Order of two Bloch levels at Γ in a tetragonal lattice with space group P4₁2₁2

A particle in the infinite continuum has H = −∇² + V, with

V = −0.3 C₁ − 0.1 C₂
C₁ = sin x cos z + sin x sin z + sin y cos z − sin y sin z
C₂ = sin 2x cos z − sin 2x sin z + sin 2y cos z + sin 2y sin z

The coordinates are the phases bᵢ·r of the cell's reciprocal basis, so ∇² = ∂x² + ∂y² + 0.25∂z², with energies in units of ħ²b₁²/2m. Reciprocal vectors G = (h, j, l) have integer entries, and |G|² = h² + j² + 0.25l².

At Bloch vector k = (0, 0, 0), sector A is even under (x, y, z) → (−x + π, y + π, −z + π/2), and odd under (−y + π, x + π, z + π/2). Sector B is even under (−y + π, x + π, z + π/2), and odd under (y, x, −z). Bound their lowest levels, E_A and E_B, and Δ = E_B − E_A.

Bounds are rounded outwards (lower ones down, upper ones up), and each term in a sum's upper bound is rounded up. Percentages and bounds on Δ come from the printed numbers.

Term by term V ≥ −(0.3×4 + 0.1×4) = −1.6, and subdividing the cell proves V ≥ v = −0.698.

Sector A has symmetrized waves of kinetic energy 1, 1.25, 2, …, of which five are needed.

function | kinetic energy t | mean square
f₁ = sin 2z | 1 | 1/2
f₂ = sin x cos z + sin x sin z − sin y cos z + sin y sin z | 1.25 | 1
f₃ = sin x cos 3z − sin x sin 3z − sin y cos 3z − sin y sin 3z | 3.25 | 1
f₄ = sin 2x cos z − sin 2x sin z − sin 2y cos z − sin 2y sin z | 4.25 | 1
f₅ = sin 2x cos 3z + sin 2x sin 3z − sin 2y cos 3z + sin 2y sin 3z | 6.25 | 1

C₁f₁ = (1/2) f₂ − (1/2) f₃
C₂f₁ = −(1/2) f₄ + (1/2) f₅
Vf₁ = −0.15 f₂ + 0.15 f₃ + 0.05 f₄ − 0.05 f₅

So f₁ has energy θ = 1, and squared couplings (after normalization) w₂ = 0.15²×2 = 0.045, w₃ = 0.15²×2 = 0.045, w₄ = 0.05²×2 = 0.005 and w₅ = 0.05²×2 = 0.005. W = V − v is nonnegative with mean 0.698 in f₁, so Cauchy–Schwarz gives W ≥ |Wf₁⟩⟨Wf₁|/⟨f₁, Wf₁⟩ (Aronszajn). This rank-one term lifts the lowest level of −∇² + v from 0.302 to at least E, for any E between that and the next level, 0.552, at which Σ w/(t + v − E) ≤ 0.698²/(E − 0.302) − 0.698. At E = 0.52 the left side is 0.045/0.032 + 0.045/2.032 + 0.005/3.032 + 0.005/5.032 ≤ 1.407 + 0.023 + 0.002 + 0.001 = 1.433 and the right is at least 1.536, so E_A ≥ 0.52. V averages 0 in f₂, so f₁ + u f₂ has energy (1 − 0.6 u + 2.5 u²)/(1 + 2 u²), and u = 0.4 gives E_A ≤ 0.88.

Sector B starts at t = 1, 1.25, 2, …, of which seven are needed.

function | t | mean square
g₁ = cos x − cos y | 1 | 1
g₂ = sin x cos z − sin x sin z − sin y cos z − sin y sin z | 1.25 | 1
g₃ = sin(x + y) sin z + sin(x − y) cos z | 2.25 | 1/2
g₄ = sin 2x cos z + sin 2x sin z − sin 2y cos z + sin 2y sin z | 4.25 | 1
g₅ = sin(2x + y) sin z − sin(2x − y) cos z + sin(x + 2y) sin z − sin(x − 2y) cos z | 5.25 | 1
g₆ = sin(2x + y) cos z − sin(2x − y) sin z − sin(x + 2y) cos z + sin(x − 2y) sin z | 5.25 | 1
g₇ = sin 3x cos z − sin 3x sin z − sin 3y cos z − sin 3y sin z | 9.25 | 1

C₁g₁ = −g₃ + (1/2) g₄
C₂g₁ = (1/2) g₂ + (1/2) g₅ − (1/2) g₆ + (1/2) g₇
Vg₁ = −0.05 g₂ + 0.3 g₃ − 0.15 g₄ − 0.05 g₅ + 0.05 g₆ − 0.05 g₇

Here θ = 1, and w₂ = 0.05² = 0.0025, w₃ = 0.3²/2 = 0.045, w₄ = 0.15² = 0.0225, w₅ = 0.05² = 0.0025, w₆ = 0.05² = 0.0025 and w₇ = 0.05² = 0.0025. Now W has mean 0.698, and E = 0.54 lies between 0.302 and 0.552. The sum is 0.0025/0.012 + 0.045/1.012 + 0.0225/3.012 + 0.005/4.012 + 0.0025/8.012 ≤ 0.209 + 0.045 + 0.008 + 0.002 + 0.001 = 0.265, against 0.698²/0.238 − 0.698 ≥ 1.349, so E_B ≥ 0.54. V averages 0 in g₃, so g₁ + u g₃ has energy (1 + 0.3 u + 1.125 u²)/(1 + 0.5 u²), and u = −0.23 gives E_B ≤ 0.97.

So far −0.34 ≤ Δ ≤ 0.45, which leaves the order open. Now let P project on a sector's n functions of least kinetic energy, listed above or not. Ritz's upper bound ignores the rest. Schur's lower bound keeps the couplings to them, but lowers V to −0.698 among them. Aronszajn's lowers W = V + 0.698 ≥ 0 to WP(PWP)⁻¹PW, and also bounds the second level, which Temple's inequality needs.

sector | n | Ritz (upper) | Schur | Aronszajn | Temple | (upper − best lower)/splitting | time
A | 1 | 1.00 | 0.46 | 0.52 | −0.67 | 548% | 5 ms
A | 3 | 0.879 | 0.852 | 0.854 | 0.768 | 29% | 5 ms
A | 7 | 0.8626 | 0.8587 | 0.8587 | 0.8345 | 4.4% | 5 ms
A | 17 | 0.86004 | 0.85912 | 0.85914 | 0.85121 | 1.0% | 6 ms
A | 39 | 0.8592396 | 0.8592373 | 0.8592373 | 0.8591868 | 0.0026% | 10 ms
A | 86 | 0.85923746 | 0.85923743 | 0.85923743 | 0.85923688 | 3.4×10⁻⁵% | 23 ms
B | 1 | 1.00 | 0.54 | 0.54 | no bound | 525% | 4 ms
B | 3 | 0.991 | 0.909 | 0.919 | 0.655 | 82% | 4 ms
B | 7 | 0.9548 | 0.9449 | 0.9452 | 0.8490 | 11% | 4 ms
B | 17 | 0.94725 | 0.94686 | 0.94687 | 0.93709 | 0.43% | 6 ms
B | 39 | 0.94689809 | 0.94689727 | 0.94689727 | 0.94686041 | 0.00094% | 9 ms

Hence 0.08765981 ≤ Δ ≤ 0.08766066, and A is lower. Among all the levels at this k (uncertified), E_A is band 5 and E_B is band 6.

First-order perturbation theory gives Δ = 0, missing the splitting. Second order gives 1 − 0.045/0.25 − 0.045/2.25 − 0.005/3.25 − 0.005/5.25 ≈ 0.7975 for A, which is provably too low, by about 70% of |Δ|. For B it gives 1 − 0.0025/0.25 − 0.045/1.25 − 0.0225/3.25 − 0.005/4.25 − 0.0025/8.25 ≈ 0.9456, which is provably too low, by about 1.5% of |Δ|.

Against E_A ≈ 0.859237, at n = 7 the Ritz value, 0.862566, is 0.003329 too high and the Schur bound, 0.858705, is 0.000532 too low. The omitted part of the state has mean kinetic energy 5.0 and mean potential −0.17 (uncertified), where the bound assumes −0.698. Giving every omitted function the least of their kinetic energies, 4.25, makes the Schur bound 0.857456, which multiplies its error by 3.3. Using the floor −1.6 instead makes the Schur bound 0.857266, which multiplies its error by 3.7.